Testing the textbook uncertainty estimate for a Coulomb-plus-linear potential in three dimensions

(a) A particle in three dimensions has H = −∇² + V with V = 4r − 4/r (ħ²/2m = 1). E₀ is its lowest energy. The kinetic energy here is at least (9/4)/⟨r²⟩. Let C be the minimum over s > 0 of F = 9/(4s²) + V(s). Prove or refute the claim E₀ ≥ C.
(b) As in (a), with V = 4r − 6/r.
(c) As in (a), with V = 4r − 16/r.

Bounds, including those on C, are rounded outwards (lower ones down, upper ones up). Gaps and percentages come from the rounded numbers as printed.

(a) The ground state has no node, so work among radial states. Here ∇²ψ = ψ″ + 2ψ′/r, with weight r².

Jensen's inequality would settle it if V were convex in r², but 4r and −4/r are concave in it. Here F = 4s − 4/s + 9/(4s²), and
  s²(F − 13/8) = 4s³ − 13s²/8 − 4s + 9/4 = 4s(s − 3/4)² + (35/8)(s − 5/7)² + 1/56 ≥ 0
while F(3/4) = 3 − 16/3 + 4 = 5/3 < 1.67. So C is at most that, and at least 13/8 > 1.62.

The state ψ = e^(−ar) has ⟨rⁿ⁺¹⟩/⟨rⁿ⟩ = (n + 3)/(2a), and kinetic energy a². So ⟨H⟩ = a² + 6/a − 4a, which has a minimum near a = 2.49, and a = 5/2 gives E₀ ≤ 25/4 + 12/5 − 10 = −27/20 = −1.35. That is less than C, so the claim is false.

A valid lower bound. For real W(r), integrating ‖ψ′ + Wψ‖² by parts gives H = A†A + U, with A = d/dr + W and U = V + div W − W², where div W = W′ + 2W/r (it is enough to treat ψ that vanish near r = 0). As A†A ≥ 0, E₀ ≥ inf U, and a number lies under U if the difference can be written with no negative term. With W = a, U = 4r − a² + (2a − 4)/r, and inf U is largest near a = 2.36. For W = 5/2,
  div W = 5/r and W² = 25/4
  U = 4r − 25/4 + 1/r
  r(U + 9/4) = 4r² − 4r + 1 = 4(r − 1/2)² ≥ 0
so E₀ ≥ −9/4 = −2.25.

So −2.25 ≤ E₀ ≤ −1.35, a gap of 15% of the kinetic energy (6.08). Numerically (uncertified) E₀ ≈ −1.411. On the same scale the lower bound misses it by 14%, and the upper by 1.0%. C ≈ 1.663 lies above the numerical E₀ by 51% of that scale.

(b) Jensen's inequality would settle it if V were convex in r², but 4r and −6/r are concave in it. Here F = 4s − 6/s + 9/(4s²), and
  s²(F + 7/5) = 4s³ + 7s²/5 − 6s + 9/4 = (s − 3/5)²(4s + 31/5) + 9/500 ≥ 0
while F(2/3) = 8/3 − 9 + 81/16 = −61/48 < −1.27. So C is at most that, and at least −7/5 = −1.4.

The state ψ = e^(−ar) has ⟨rⁿ⁺¹⟩/⟨rⁿ⟩ = (n + 3)/(2a), and kinetic energy a². So ⟨H⟩ = a² + 6/a − 6a, which has a minimum near a = 3.28, and a = 3 gives E₀ ≤ 9 + 2 − 18 = −7. That is less than C, so the claim is false.

A valid lower bound. With W = a, U = 4r − a² + (2a − 6)/r, and inf U is largest near a = 3.20. For W = 13/4,
  div W = 13/(2r) and W² = 169/16
  U = 4r − 169/16 + 1/(2r)
  r(U + 31/4) = 4r² − 45r/16 + 1/2 = 4(r − 45/128)² + 23/4096 ≥ 0
so E₀ ≥ −31/4 = −7.75.

So −7.75 ≤ E₀ ≤ −7.00, a gap of 7.0% of the kinetic energy (10.7). Numerically (uncertified) E₀ ≈ −7.115. On the same scale the lower bound misses it by 5.9%, and the upper by 1.1%. C ≈ −1.350 lies above the numerical E₀ by 54% of that scale.

(c) Jensen's inequality would settle it if V were convex in r², but 4r and −16/r are concave in it. Here F = 4s − 16/s + 9/(4s²), and
  s²(F + 55/2) = 4s³ + 55s²/2 − 16s + 9/4 = (s − 1/4)²(4s + 23/2) + 18(s − 7/24)² ≥ 0
while F(1/4) = 1 − 64 + 36 = −27. So C is at most that, and at least −55/2 = −27.5.

The state ψ = e^(−ar) has ⟨rⁿ⁺¹⟩/⟨rⁿ⟩ = (n + 3)/(2a), and kinetic energy a². So ⟨H⟩ = a² + 6/a − 16a, which has a minimum near a = 8.05, and a = 8 gives E₀ ≤ 64 + 3/4 − 128 = −253/4 = −63.25. That is less than C, so the claim is false.

A valid lower bound. With W = a, U = 4r − a² + (2a − 16)/r, and inf U is largest near a = 8.03. For W = 161/20,
  div W = 161/(10r) and W² = 25921/400
  U = 4r − 25921/400 + 1/(10r)
  r(U + 1017/16) = 4r² − 31r/25 + 1/10 = 4(r − 31/200)² + 39/10000 ≥ 0
so E₀ ≥ −1017/16 > −63.57.

So −63.57 ≤ E₀ ≤ −63.25, a gap of 0.49% of the kinetic energy (64.7). Numerically (uncertified) E₀ ≈ −63.253. On the same scale the lower bound misses it by 0.49%, and the upper by 0.0046%. C ≈ −27.330 lies above the numerical E₀ by 56% of that scale.